Making a bootstrap see the offset charge of a loop of three Josephson junctions

Superconducting islands 1 and 2 and the ground, 0, are joined by the junctions 1–0 (two pairs at a time), 1–2 (area 2, two pairs at a time) and 2–0 (area 0.5). A junction of the default area, 1, has capacitance C and Josephson energy 0.5, in units of e²/2C. A further capacitance C joins 1–2. H = 4(n − g)ᵀc⁻¹(n − g) + V, where c is the capacitance matrix in units of C, nⱼ = −i ∂/∂φⱼ counts Cooper pairs, with no cut-off, the offset charges are g = (0.1, 0), and
  V = −0.25 cos φ₂ − 0.5 cos 2φ₁ − cos(2φ₁ − 2φ₂).
Bound the ground energy E₀.

Bounds, including those on the charging energy, ε and the shift, are rounded outwards (lower ones down, upper ones up). Gaps and percentages come from the printed numbers.

Here c = [4, −3; −3, 3.5], so the charging energy at g = 0 is 2.8n₁² + 4.8n₁n₂ + 3.2n₂². With the offsets it is 2.8n₁² + 4.8n₁n₂ + 3.2n₂² − 0.56n₁ − 0.48n₂ + 0.028. With uⱼ = exp(iφⱼ), n − g has the same commutators as n, so squares alone can't prove more than the ground energy at g = 0. But charges are integers, which makes each of these products P nonnegative:
  n₁(n₁ − 1), n₂(n₂ − 1), (n₁ + n₂)(n₁ + n₂ − 1), (n₁ − n₂)(n₁ − n₂ − 1)

Subtracting
  0.4(n₁ + n₂)(n₁ + n₂ − 1)
leaves the charging energy 2.4n₁² + 4n₁n₂ + 2.8n₂² − 0.16n₁ − 0.08n₂ + 0.028, which is at least 0.0247 for all real n. Its offset can only raise the energy, so E₀ ≥ 0.0247 + min ε, where ε is the local energy of any exp F under 2.4n₁² + 4n₁n₂ + 2.8n₂² + V. Take
  F = 0.08 cos φ₂ + 0.05 cos 2φ₁ + 0.18 cos(2φ₁ − 2φ₂)
  ∂₁F = −0.1 sin 2φ₁ − 0.36 sin(2φ₁ − 2φ₂)
  ∂₂F = −0.08 sin φ₂ + 0.36 sin(2φ₁ − 2φ₂)
  ε = −0.09872 − 0.026 cos φ₂ − 0.02 cos 2φ₁ − 0.00544 cos 2φ₂ + 0.016 cos(2φ₁ + φ₂) − 0.03904 cos(2φ₁ − φ₂) + 0.012 cos 4φ₁ − 0.136 cos(2φ₁ − 2φ₂) + 0.02304 cos(2φ₁ − 3φ₂) + 0.0144 cos(4φ₁ − 2φ₂) + 0.07776 cos(4φ₁ − 4φ₂)
A sum of squares proves ε ≥ −0.29, so E₀ ≥ −0.2653. On the charge states (−2, 2), (0, −1), (0, 0), (0, 1), (2, −2),
  H = [4.988, 0, −0.5, 0, 0; 0, 3.708, −0.125, 0, 0; −0.5, −0.125, 0.028, −0.125, −0.5; 0, 0, −0.125, 2.748, 0; 0, 0, −0.5, 0, 4.668],
and the vector (0.1, 0.03, 1, 0.04, 0.11) gives E₀ ≤ −0.083.

Level L imposes ⟨O†O⟩ ≥ 0 on products of up to L of V's exponentials, or up to L − 1 and one charge, and ⟨O†PO⟩ ≥ 0 on products of up to L − 1. The duals are checked exactly. The gap is the distance to the best upper bound, relative to the shift E₀(g) − E₀(0) ≈ 0.0275.

L | free moments | lower bound without P | with P | gap | seconds
1 | 21 | −0.239 | −0.224 | 4.7 | 0.04
2 | 113 | −0.12467 | −0.09751 | 0.051 | 0.6

A trial state with all |nⱼ| ≤ 15 gives E₀ ≤ −0.0961. At g = 0, the last bound without P and a similar trial state put E₀(0) in [−0.12467, −0.12368], so the shift lies in [0.02617, 0.02857].

kept at level 2 (selected cases) | lower bound | part of the full gain
no P | −0.12467 | 0%
only ⟨P⟩ ≥ 0 | −0.10266 | 81.0%
only single islands' P | −0.10745 | 63.4%
only P = n₁(n₁ − 1) | −0.11630 | 30.8%
only P = n₂(n₂ − 1) | −0.12467 | 0%
only P = (n₁ + n₂)(n₁ + n₂ − 1) | −0.09847 | 96.5%
everything | −0.09751 | 100%

The last optimum without P has ⟨n⟩ = g, and its least ⟨P⟩ is ⟨(n₁ + n₂)(n₁ + n₂ − 1)⟩ = −0.083, which no integer charge allows.

As the first offset varies:

g₁ | E₀, from level 2 and a trial state
0 | [−0.12467, −0.12368]
0.2 | [−0.0156, −0.0136]
0.3 | [0.1207, 0.1234]
0.4 | [0.3089, 0.3139]